A one-dimensional complex A₂B₂ with contact forces

The real line holds two bosons A of mass 3 and charge −1 and two bosons B of mass 5 and charge 4. H = Σpᵢ²/2mᵢ + Σgᵢⱼδ(xᵢ − xⱼ) over six pairs (ħ = 1), with the charges' products g(AA) = 1, g(AB) = −4 and g(BB) = 16. Is A₂B₂ stable, and where is the bottom E of its spectrum?

Decimal bounds, including those on the binding energy, are rounded outwards (lower ones down, upper ones up). Percentages come from the printed bounds.

A pair of reduced mass μ has the cusp exp(−κ|x|), with κ = −μg: κ(AA) = −1 × 3/2 = −3/2, κ(AB) = 4 × 15/8 = 15/2 and κ(BB) = −16 × 5/2 = −40. So AB is bound at −½ × 15/2 × 4 = −15.

Hall–Post: the internal kinetic energy is the sum of the pairs' relative ones with weights (mᵢ + mⱼ)/16, and each weight divides that pair's energy. Dropping the AA and BB repulsion leaves E ≥ −4 × 15/(1/2) = −120.

Barta: E is at least the least Hψ/ψ of any positive ψ. The product ψ of the six cusps cancels every δ, and decays in each gap at the rate a = Σκ of the pairs spanning it. With vᵢ = −∂ᵢ ln ψ/mᵢ, the four orderings up to reflection have
ordering | a | v | Hψ/ψ = −Σ½mv²
AABB | 27/2, 30, −25 | −9/2, −11/2, 11, −5 | −243/8 − 363/8 − 605/2 − 125/2 = −1763/4
ABAB | 27/2, −53/2, −25 | −9/2, 8, −1/2, −5 | −243/8 − 160 − 3/8 − 125/2 = −1013/4
ABBA | 27/2, −53/2, 27/2 | −9/2, 8, −8, 9/2 | −243/8 − 160 − 160 − 243/8 = −1523/4
BAAB | −25, −53/2, −25 | 5, 1/2, −1/2, −5 | −125/2 − 3/8 − 3/8 − 125/2 = −503/4
The least value, in AABB, proves E ≥ −1763/4 = −440.7500. The rate between AB and AB is −53/2, so ψ is not normalizable and is no trial state.

The v need not be a gradient. Squaring ∂ᵢ + mᵢvᵢ proves E ≥ −max Σ½mv² whenever the separation speeds of two neighbours, before and after their exchange, add up to at least −2g: −2 for AA, 8 for AB and −32 for BB. The optimum rounds to this, with v reversed and negated in mirror images.
ordering | v | Σ½mv²
AABB | −2.42, −3.42, 3.5, 0 | 56.9542
ABAB | −4.69, −0.54, 0.54, 3.03 | 57.1128
ABBA | −3.44, 2.07, −2.06, 3.45 | 56.9254
BAAB | −3.35, 0.5, −0.5, 3.35 | 56.8625
In ABAB, for instance, AB has 4.15 + 3.85 = 8 with BAAB, BA has 1.08 + 6.92 = 8 with AABB and AB has 2.49 + 5.51 = 8 with ABBA. Hence E ≥ −57.1128.

For an upper bound, let the rate in a gap depend freely on the two groups that it separates: a = 7.5 for A–AB₂, 7.5 for B–A₂B, 26.5 for A₂–B₂ and 0.01 for AB–AB.
ordering | probability, rounded to sum to 1 | v | Σ½mv² | contacts Σga
AABB | 0.0001 | −2.5, −19/3, 3.8, 1.5 | 111.3 | 7.5 − 106 + 120 = 21.5
ABAB | 0.4999 | −2.5, 1.498, −749/300, 1.5 | 29.96 | −30 − 0.04 − 30 = −60.04
ABBA | 0.2500 | −2.5, 1.498, −1.498, 2.5 | 29.97 | −30 + 0.16 − 30 = −59.84
BAAB | 0.2500 | −1.5, 749/300, −749/300, 1.5 | 29.95 | −30 + 0.01 − 30 = −59.99
The unrounded entries give E ≤ −29.9867, and sums of 3, 8 and 24 such functions, with identical particles told apart and then symmetrized, give −29.9993, −29.9998 and −29.9999 (0.86 s).

Against E ≤ −30, the energy of separated fragments, relative gaps are 300% for Hall–Post, 1369% for Barta and 90% for the unrounded v, whose bound is −56.9860 (10 ms). Dropping the AA repulsion lowers that to −61.762. Dropping the BB repulsion lowers that to −69.748.

The same bound on the fragments gives thresholds of −30 for AB + AB, at least −29.2181 for A + AB₂, at least −27.8150 for B + A₂B and 0 for A₂ + B₂. The upper bound is not below the value for AB + AB, so stability is left open, but the binding energy cannot exceed 26.9860.